Bounds on ground-state correlations in the spinless t–V model on the sawtooth chain at n = 1/3

Spinless fermions move on an infinite one-dimensional lattice with sites A and B in each cell. Each cell's bonds, with the far end's cell offset in brackets, are of two types:
  α (base): A–A(1), with t = 1
  β (teeth): A–B, B–A(1), with t = 2
Coordination numbers are 4 for A, and 2 for B.

  H = Σ_bonds [−t T_ij + V n_i n_j],

with T_ij = c†_i c_j + h.c. and n_i = c†_i c_i. Here V = −1. There are n = 1/3 fermions per site, or 2/3 per cell, and e is the ground-state energy per site. What can be proved about ⟨n(A0) n(A1)⟩ and ⟨n(A0)⟩ and about other local means, in any ground state averaged over the translations and point symmetries of H? Sites are named by position, so B1 is site B of cell 1.

Bounds and proved ranges are rounded outwards (lower ends down, upper ends up). Percentages and ratios come from the printed numbers.

The state's expectation values (moments) have the given density, and obey four more kinds of constraint. Minimizing and maximizing a mean over all symmetric moments that do so is a semidefinite program, whose dual certifies the range.

Positivity: ⟨O†O⟩ ≥ 0 for every O on one bond, and for all linear combinations of the following. Operators are taken from windows: those of radius 0 to 7, counted in bonds, around the site A0 hold 1, 5, 9, 13, 17, 21, 25 and 29 sites. The largest supplies c_i. That of radius 4 supplies n_i; c†_i c_j; c_i c_j; ñ_i c_j. Here a pair i, j is a bond; ñ_i = n_i − ½. Adjoints are included. Positivity is also imposed for all O on the sites A0 B0 A1 B1 A2 B2. These involve 769 moments and give e ≥ −1.35993.

Energy: a ground state lies below every trial state. Uncorrelated sites, filled at random, have energy −1/6. A Hartree–Fock state with about equal densities on equivalent sites gives e ≤ −1.35090. Matrix-product states of bond dimension 16, 40 and 100 give e ≤ −1.35436, −1.35452 and −1.35453. So the moments' energy is held below −1.35453.

Stationarity: ⟨[H, O]⟩ = 0 for every number-conserving O. A search among O of low degree gave 19 independent equations with no new moments, raising the bound to −1.35967. An example follows.
O = c†_i c_j − h.c., with i = B1, j = A1, gives after merging equivalent terms
  −4⟨n(A1)⟩ + 4⟨n(B1)⟩ + ⟨T(A1,B1)⟩ − 2⟨T(A1,A2)⟩ + ⟨T(A0,B1)⟩ + 2⟨T(B0,B1)⟩ + ⟨n(A0) T(A1,B1)⟩ + ⟨n(B0) T(A1,B1)⟩ = 0.
From the best trial state's unrounded means these terms are about −1.582, 1.085, 0.535, −0.718, −0.008, 0.377, 0.211 and 0.100, which cancel to three decimals. Without stationarity, the moments found at the lowest and highest ⟨n(A0) n(A1)⟩ make it 0.26 and −0.26.

Stability: the state is a ground state of H − μN for some chemical potential μ, so ⟨O†[H − μN, O]⟩ ≥ 0. This is imposed for linear combinations of one-site operators from the window of radius 4. Since μ is unknown, they have to conserve N. For Hermitian O it is the sum rule ⟨[O, [H, O]]⟩ ≥ 0:
  O = n(A0) gives 4⟨T(A0,B0)⟩ + 2⟨T(A0,A1)⟩ ≥ 0.

The table has the proved ranges as constraints are added, and then as some are weakened again.
constraints | ⟨n(A0) n(A1)⟩ | ⟨n(A0)⟩ | seconds
single bonds and energy | 0.0000 to 0.5245 | 0.1769 to 0.5893 | <0.1
positivity and energy | 0.1051 to 0.1612 | 0.3632 to 0.4286 | 5
+ stationarity | 0.1224 to 0.1383 | 0.3931 to 0.3997 | 5
+ stability | 0.1224 to 0.1383 | 0.3931 to 0.3997 | 4
no energy ceiling | 0.0000 to 0.3683 | 0.2042 to 0.4990 | 4
no energy ceiling and no stability | 0.0000 to 0.3683 | 0.1850 to 0.4991 | 4
For ⟨n(A0) n(A1)⟩, stationarity narrows the range by 72%. With no ceiling it is 23 times as wide. For ⟨n(A0)⟩, stationarity narrows the range by 90%. With no ceiling it is 45 times as wide, and there stability cuts 6.1% of the range.

With all constraints, the proved ranges are these, beside uncertified values.
mean | bonds apart | proved range | best trial state | mean field
⟨n(A0)⟩ | 0 | 0.3931 to 0.3997 | 0.3954 | 0.3959
⟨n(B0)⟩ | 0 | 0.2670 to 0.2736 | 0.2713 | 0.2708
⟨T(A0,A1)⟩ | 1 | 0.350 to 0.366 | 0.359 | 0.362
⟨T(A0,B0)⟩ | 1 | 0.5312 to 0.5373 | 0.5351 | 0.5364
⟨T(A0,B1)⟩ | 2 | −0.016 to 0.001 | −0.008 | −0.008
⟨T(A0,A2)⟩ | 2 | −0.134 to −0.110 | −0.120 | −0.123
⟨T(B0,B1)⟩ | 2 | 0.179 to 0.199 | 0.188 | 0.190
⟨T(A0,B2)⟩ | 3 | −0.121 to −0.096 | −0.109 | −0.112
⟨T(A0,A3)⟩ | 3 | −0.031 to 0.007 | −0.015 | −0.015
⟨n(A0) n(A1)⟩ | 1 | 0.1224 to 0.1383 | 0.1291 | 0.1240
⟨n(A0) n(B0)⟩ | 1 | 0.0361 to 0.0453 | 0.0401 | 0.0353
⟨n(B0) n(B1)⟩ | 2 | 0.0586 to 0.0683 | 0.0635 | 0.0644
⟨n(A0) n(B1)⟩ | 2 | 0.0980 to 0.1065 | 0.1026 | 0.1072
⟨n(A0) n(A2)⟩ | 2 | 0.133 to 0.165 | 0.150 | 0.153
⟨n(B0) n(B2)⟩ | 3 | 0.058 to 0.079 | 0.069 | 0.068
⟨n(A0) n(A3)⟩ | 3 | 0.125 to 0.183 | 0.155 | 0.157

The ranges prove, for instance, ⟨n(A0)⟩ > ⟨n(B0)⟩, ⟨T(A0,B0)⟩ > ⟨T(A0,A1)⟩, ⟨n(A0) n(A1)⟩ > ⟨n(A0) n(B0)⟩ and ⟨n(A0) n(B1)⟩ > ⟨n(B0) n(B1)⟩. They exclude the mean-field value of ⟨n(A0) n(B0)⟩ and ⟨n(A0) n(B1)⟩. The energy itself is known to 0.43% of the 1.18786 gained over the uncorrelated sites: −1.35967 ≤ e ≤ −1.35453.